Ising network of five spins with a staggered mode

With Pauli matrices X, Y, Z, and no cut-off on the quanta, whose energy is the unit,
H = h + a†a + gV(a + a†), g = 0.5,
h = 0.25(Z₁ + Z₂ + Z₃ + Z₄ + Z₅) + 0.5(Z₁Z₂ + Z₁Z₄ + Z₂Z₃ + Z₂Z₅ + Z₃Z₄ + Z₄Z₅),
V = X₁ − X₂ + X₃ − X₄ + X₅.
Enclose the lowest energy E.

Bounds, which may include a small safety margin, are rounded outwards (lower ones down, upper ones up). Gaps come from the printed numbers.

h has the lowest level −3.250. With |A|² = A†A, dropping |a + gV|² leaves h − 0.25V² ≥ −6.642, where
V² = 5 − 2(X₁X₂ − X₁X₃ + X₁X₄ − X₁X₅ + X₂X₃ − X₂X₄ + X₂X₅ + X₃X₄ − X₃X₅ + X₄X₅).
The bound ignores the commutators
C = [h, V] = 0.5i(Y₁ − Y₂ + Y₃ − Y₄ + Y₅) + i(Y₁Z₂ − Z₁Y₂ + Y₁Z₄ − Z₁Y₄ − Y₂Z₃ + Z₂Y₃ − Y₂Z₅ + Z₂Y₅ + Y₃Z₄ − Z₃Y₄ − Y₄Z₅ + Z₄Y₅),
D = [V, C] = −Z₁ − Z₂ − Z₃ − Z₄ − Z₅ − 4(Y₁Y₂ + Z₁Z₂ + Y₁Y₄ + Z₁Z₄ + Y₂Y₃ + Z₂Z₃ + Y₂Y₅ + Z₂Z₅ + Y₃Y₄ + Z₃Z₄ + Y₄Y₅ + Z₄Z₅),
C†C = 13.25 + 2(Z₁ + Z₃ + Z₅) + 3(Z₂ + Z₄) − 2(X₁X₂ + X₁X₄ + X₂X₃ + X₂X₅ + X₃X₄ + X₄X₅) − 0.5(Y₁Y₂ + Y₁Y₄ + Y₂Y₃ + Y₂Y₅ + Y₃Y₄ + Y₄Y₅) + 4.5(Y₁Y₃ + Y₁Y₅ + Y₃Y₅) + 4(Z₁Z₃ + Z₁Z₅ + Z₃Z₅) + 6.5Y₂Y₄ + 6Z₂Z₄ − Y₁Y₂Z₃ − Z₁Y₂Y₃ − Y₁Y₂Z₄ − Y₁Z₂Y₄ − Y₁Y₂Z₅ − Z₁Y₂Y₅ − Y₁Z₃Y₄ − Z₁Y₃Y₄ − Y₁Y₄Z₅ − Z₁Y₄Y₅ − Y₂Y₃Z₄ − Z₂Y₃Y₄ − Y₂Y₃Z₅ − Y₂Z₃Y₅ − Y₂Z₄Y₅ − Z₂Y₄Y₅ − Y₃Y₄Z₅ − Z₃Y₄Y₅ + 2(Y₁Z₂Y₃ + Z₁Y₂Y₄ + Y₁Z₂Y₅ + Y₁Y₃Z₄ + Y₁Z₄Y₅ + Y₂Z₃Y₄ + Z₂Y₃Y₅ + Y₂Y₄Z₅ + Y₃Z₄Y₅) − 2(Y₁Y₂Z₃Z₄ + Y₁Z₂Z₃Y₄ + Z₁Y₂Y₃Z₄ + Z₁Z₂Y₃Y₄ + Y₁Y₂Z₄Z₅ + Y₁Z₂Y₄Z₅ + Z₁Y₂Z₄Y₅ + Z₁Z₂Y₄Y₅ + Y₂Y₃Z₄Z₅ + Y₂Z₃Z₄Y₅ + Z₂Y₃Y₄Z₅ + Z₂Z₃Y₄Y₅) + 4(Y₁Z₂Y₃Z₄ + Z₁Y₂Z₃Y₄ + Y₁Z₂Z₄Y₅ + Z₁Y₂Y₄Z₅ + Y₂Z₃Y₄Z₅ + Z₂Y₃Z₄Y₅).

Eigenstates have ⟨[H, Va]⟩ = ⟨(C − V)a − gV²⟩ = 0. Adding cg times this and its adjoint turns the square into |a + g(1 − c)V − gcC|², and leaves h − g²[(1 + c²)V² − c(1 − c)D + c²C†C]. Its lowest level, a lower bound on E for any c, is at least −6.571 at c = 0.03, −6.543 at 0.05, −6.535 at 0.1, −6.654 at 0.15 and −6.875 at 0.2 (near the best of eleven values tried, 10 ms in all). For c = 0.1 the operator is
h − 0.2525V² + 0.0225D − 0.0025C†C.

The adiabatic bound works with the coordinate q = (a + a†)/2 instead. The zero-point energy of an oscillator of frequency κ gives a†a ≥ (1 − κ²)q² − (1 − κ)/2, and what is left can be minimized at each q. The lowest level of h + qV is concave in q, so it lies above its chords, and its slope is at most 5 in size. At q = 0, ±0.4, …, ±3.2 it is at least −3.251, −3.576, −4.681, −6.414, −8.305, −10.243, −12.204, −14.176, −16.155. With κ = 0.05 the worst piece is −0.372 − 4.93q + 0.9975q² − 0.475, at q ≈ 2.471, so E ≥ −6.939. A finer and wider grid gives −6.938 at κ = 0.05, and a coherent state at q = 2.5 gives E ≤ −6.445.

Ritz gives −3.629 with 1 quantum, −4.017 with 2, −5.090 with 4, −6.150 with 8 and −6.4538 with 16. From below, E ≥ x if every 32×32 pivot Fₙ = h + n − x − (n + 1)g²VFₙ₊₁⁻¹V is positive, where a completed square shows Fₙ ≥ n/2 for large n. With that and Ritz at 41 quanta, E is in [−6.4552321, −6.4552319] (70 ms). Relative to the shift from h's level (≈ 3.21) the gaps are 5.8% (square), 2.5% (commutator) and 15% (adiabatic).

uncertified means | h | V² | D | C†C
lowest level at c = 0 | −0.90 | 22.95 | 11.65 | 15.18
at c = 0.1 | −0.53 | 24.23 | 6.90 | 18.33
Ritz state, with ⟨a†a⟩ ≈ 6.0 | −0.41 | 24.44 | 5.44 | 24.69

As g varies, with the lower bounds on the left:
g | square | commutator (c) | adiabatic (κ) | E | coherent state
0.125 | −3.332 | −3.290 (0.2) | −3.291 (0.92) | [−3.274, −3.273] | −3.249
0.25 | −3.620 | −3.437 (0.2) | −3.426 (0.65) | [−3.360, −3.359] | −3.249
0.375 | −4.434 | −4.133 (0.2) | −4.357 (0.1) | [−3.936, −3.935] | −3.873
0.5 | −6.642 | −6.535 (0.1) | −6.938 (0.05) | [−6.456, −6.455] | −6.445
0.75 | −14.217 | −14.179 (0.03) | −14.653 (0) | [−14.154, −14.153] | −14.152
1 | −25.085 | −25.066 (0.02) | −25.552 (0) | [−25.052, −25.051] | −25.051